Frustrating spins 1/2 on an 11-site fragment of the kagome lattice

All 11 sites have spin s = 1/2. H = Σ J Sᵢ·Sⱼ over 14 bonds:
J = 2 on 2–5, 3–7, 4–5, 5–6, 5–9, 6–7, 7–8
J = −1 on 1–2, 2–6, 9–10, 9–11
J = x on 3–8, 4–9, 10–11
As x rises from 0, bound the first point x* at which the ground state's total spin changes.

Bounds are rounded outwards (lower ones down, upper ones up), and the intercepts and slopes of the states' lines are rounded up. Percentages come from the printed bounds.

Write H = A + xB. For x ≤ 0, Lieb–Mattis applies to the sublattices {1,2,3,4,6,8,9,10,11} and {5,7}, of spins 9×1/2 = 9/2 and 2×1/2 = 1, so S = 7/2. Let E be the lowest energy with S = 7/2, and F that of the other 5 sectors. Certified diagonalization (<0.1 s) gives, at x = 0:
S | multiplets | energy ≥ | slope ⟨B⟩ ≤
1/2 | 132 | −5.610 | 0.519
3/2 | 165 | −5.876 | 0.644
5/2 | 110 | −6.117 | 0.707
7/2 | 44 | −6.339 | 0.749
9/2 | 10 | −2.566 | 0.750
11/2 | 1 | 2.499 | 0.751

Split B into solvable pieces:
  S₃·S₈ ≥ −(1/2)×(1/2 + 1) = −0.75
  S₄·S₉ ≥ −(1/2)×(1/2 + 1) = −0.75
  S₁₀·S₁₁ ≥ −(1/2)×(1/2 + 1) = −0.75
So B ≥ −0.75 − 0.75 − 0.75 = −2.25. By Weyl, F ≥ −6.117 − 2.25x while E's state at x = 0 gives E ≤ −6.338 + 0.749x, so x* ≥ 0.221/2.999 ≥ 0.0736.

E and F are concave, so they lie above their chords and below their states' lines ⟨A⟩ + x⟨B⟩. The spin holds while one of E's lines is under F's chords, and has changed once one of F's lines is under E's chords. A coarse scan first finds the spin changed at x = 0.5, so start there.
x = 0.5: E ≥ −5.965 with line −6.338 + 0.749x, and F ≥ −6.005 (S = 5/2) with line −5.879 − 0.249x.
  −6.338 + 0.749x minus F's chord is −0.221 at 0 and 0.0415 at 0.5, so x* ≥ 0.5×0.221/0.2625 ≥ 0.420.
  −5.879 − 0.249x minus E's chord is 0.46 at 0 and −0.0385 at 0.5, so x* ≤ 0.5×0.46/0.4985 ≤ 0.462.
x = 0.45: E ≥ −6.002 with line −6.338 + 0.749x, and F ≥ −5.992 (S = 5/2) with line −5.879 − 0.249x.
  [0, 0.45] is safe: at worst, at 0.45, −6.000 < −5.992.
  −6.338 + 0.749x minus F's chord is −0.00895 at 0.45 and 0.0415 at 0.5, so x* ≥ 0.45 + 0.05×0.00895/0.05045 ≥ 0.4588.
  −5.879 − 0.249x minus E's chord is 0.01095 at 0.45 and −0.0385 at 0.5, so x* ≤ 0.45 + 0.05×0.01095/0.04945 ≤ 0.4611.
x = 0.462: E ≥ −5.9925 with line −6.3383 + 0.7487x, and F ≥ −5.9949 (S = 5/2) with line −5.8793 − 0.2499x.
  −6.3383 + 0.7487x minus F's chord is −0.009385 at 0.45 and 0.0024994 at 0.462, so x* ≥ 0.45 + 0.012×0.009385/0.0118844 ≥ 0.4594.
  −5.8793 − 0.2499x minus E's chord is 0.010245 at 0.45 and −0.0022538 at 0.462, so x* ≤ 0.45 + 0.012×0.010245/0.0124988 ≤ 0.4599.

So 0.4594 ≤ x* ≤ 0.4599. The width is 0.11% of the lower end, and Weyl's bound reached 16% of that end. To first order in x, S = 1/2 would cross at (−5.61 + 6.339)/(0.749 − 0.519) ≈ 3.17. Classical spins start to cant near 0.500. Further diagonalization finds a ground state with S = 5/2 at x = 0.461, 0.5 and 1; S = 1/2 at x = 1.5, 2, 3, 5 and 10.